Closed-form bounds for a C₂₃H₁₇ radical with four hexagons in the Hubbard model

The molecule is C₂₃H₁₇, with the SMILES [CH](c1ccc(-c2ccccc2)cc1)c1cccc2ccccc12. Its 23 carbons, numbered in that order, have one π orbital each, and the 26 bonds are 1–2–…–11, 12–13, 14–15–…–23, 1–14, 2–13, 5–12, 6–11, 14–23 and 18–23. The Hamiltonian is H = −t Σ hᵢⱼ + U Σ nᵢ↑nᵢ↓, where hᵢⱼ = Σσ (c†ᵢσ cⱼσ + h.c.) hops along a bond. Here t = 1 and U = 8, so energies are in units of t.

We bracket E₀, the lowest energy of this finite lattice model with 23 π electrons, from the bond graph and its spectrum. Working figures are rounded, while bounds come from interval arithmetic.

Bounds are rounded outwards (lower ones down, upper ones up), and working figures to the nearest. Gaps and percentages come from the printed bounds, and a percentage after “at least” is rounded down.

The graph is bipartite, with the 12 atoms 1, 3, 5, 7, 9, 11, 13, 15, 17, 19, 21 and 23 on one sublattice and 11 on the other, so by Lieb's theorem the ground state has spin 1/2. Its adjacency matrix A has one zero eigenvalue, and the others are ±x, where y = x² solves y¹¹ − 26y¹⁰ + 290y⁹ − … − 455 = 0. So x = 2.39417, 2.28412, 1.99303, 1.69493, 1.50597, 1.30928, 1 (three times), 0.88824 and 0.65931. Dropping the repulsion gives E₀ ≥ −2Σx ≥ −31.459.

Langer and Mattis's bound splits H − 46 by spin, into two copies of Tσ + 2Σsᵢ(nᵢσ − ½), where Tσ is one spin's hopping and sᵢ = 2nᵢ,−σ − 1 = ±1 is conserved. With s the diagonal matrix of those signs, each is at least −½tr√(A² + 4 − 2(As + sA)). Changing sign on one sublattice reverses only the last term, so by concavity it can be dropped:
E₀ ≥ 46 − tr√(A² + 4) ≈ 46 − 2(3.1196 + 3.0360 + 2.8235 + 2.6216 + 2.5036 + 2.3904 + 3×2.2361 + 2.1884 + 2.1059) − 2 = −10.9946, and the certified bound is E₀ ≥ −10.995.

Counting closed walks avoids the eigenvalues. From tr A² = 52, Jensen's inequality gives E₀ ≥ 46 − 23√(52/23 + 4) ≥ −11.550. The graph has 26 bonds, 35 two-bond paths, 47 three-bond paths, six three-armed stars and four 6-cycles, so tr A⁴ = 2×26 + 4×35 = 192 and tr A⁶ = 2×26 + 12×35 + 6×47 + 12×6 + 12×4 = 874. The Gauss rule with these moments of y = x² has nodes at the roots of 856y² − 5059y + 4292, 1.027 and 4.883, with weights 15.640 and 7.360. It can only overestimate √(y + 4), whose fourth derivative is negative, so E₀ ≥ −11.003, which recovers 99% of the 0.555 that Jensen lost.

For upper bounds, let the two spins fill the negative levels of −A with opposite staggered potentials ±Δ. At Δ = 3.7, with ω = √(x² + Δ²), each eigenvalue ±x contributes −x²/ω to the hopping energy and Δ/ω to the total staggered moment.

x | eigenvalues | ω | x²/ω | Δ/ω
2.39417 | 2 | 4.40705 | 1.30065 | 0.83956
2.28412 | 2 | 4.34824 | 1.19984 | 0.85092
1.99303 | 2 | 4.20264 | 0.94516 | 0.88040
1.69493 | 2 | 4.06974 | 0.70589 | 0.90915
1.50597 | 2 | 3.99474 | 0.56773 | 0.92622
1.30928 | 2 | 3.92482 | 0.43676 | 0.94272
1.00000 | 6 | 3.83275 | 0.26091 | 0.96536
0.88824 | 2 | 3.80512 | 0.20734 | 0.97237
0.65931 | 2 | 3.75828 | 0.11566 | 0.98449
0.00000 | 1 | 3.70000 | 0.00000 | 1.00000

The hopping energy is −12.52352, and the moment per atom is m = 0.930601. Each atom's double occupancy is (1 − mᵢ²)/4, and uneven moments only lower the total, so this spin-density wave's repulsion is at most 46(1 − m²) ≈ 6.16316, and E₀ ≤ −6.360. A self-consistent unrestricted determinant reaches −6.367, with |n↑ − n↓| = 0.94 (1, 3, 4, 7, 8, 9, 10, 11, 12, 13, 15, 16, 17, 19, 20, 21, 22) and 0.91 (2, 5, 6, 14, 18, 23) on the atoms in brackets.

A product of singlets puts the six-electron ground state on the hexagons {2, 3, 4, 5, 12, 13}, {6, 7, 8, 9, 10, 11} and {14, 15, 16, 17, 18, 23} (at most −2.0481 each) and the two-electron one on 19–20 and 21–22 (4 − √20 = −0.4721 each), and leaves one electron on atom 1. The other six bonds average to zero, so E₀ ≤ −7.088.

With the product of singlets, −10.995 ≤ E₀ ≤ −7.088, a gap of 55% of that state's binding energy from separate atoms. A matrix-product state of bond dimension 200 reaches −8.280, so at least 30% of that gap is on the upper side. Redoing the closed-form constructions at other U gives:

U | E₀ ≥ | ≤ spin-density wave | ≤ product of singlets | gap to the best of these
0.5 | −28.849 | −28.588 | −25.356 | 0.91%
1 | −26.514 | −25.724 | −22.926 | 3.1%
2 | −22.591 | −20.055 | −18.700 | 13%
4 | −17.039 | −12.007 | −12.662 | 35%
16 | −6.170 | −3.231 | −3.673 | 68%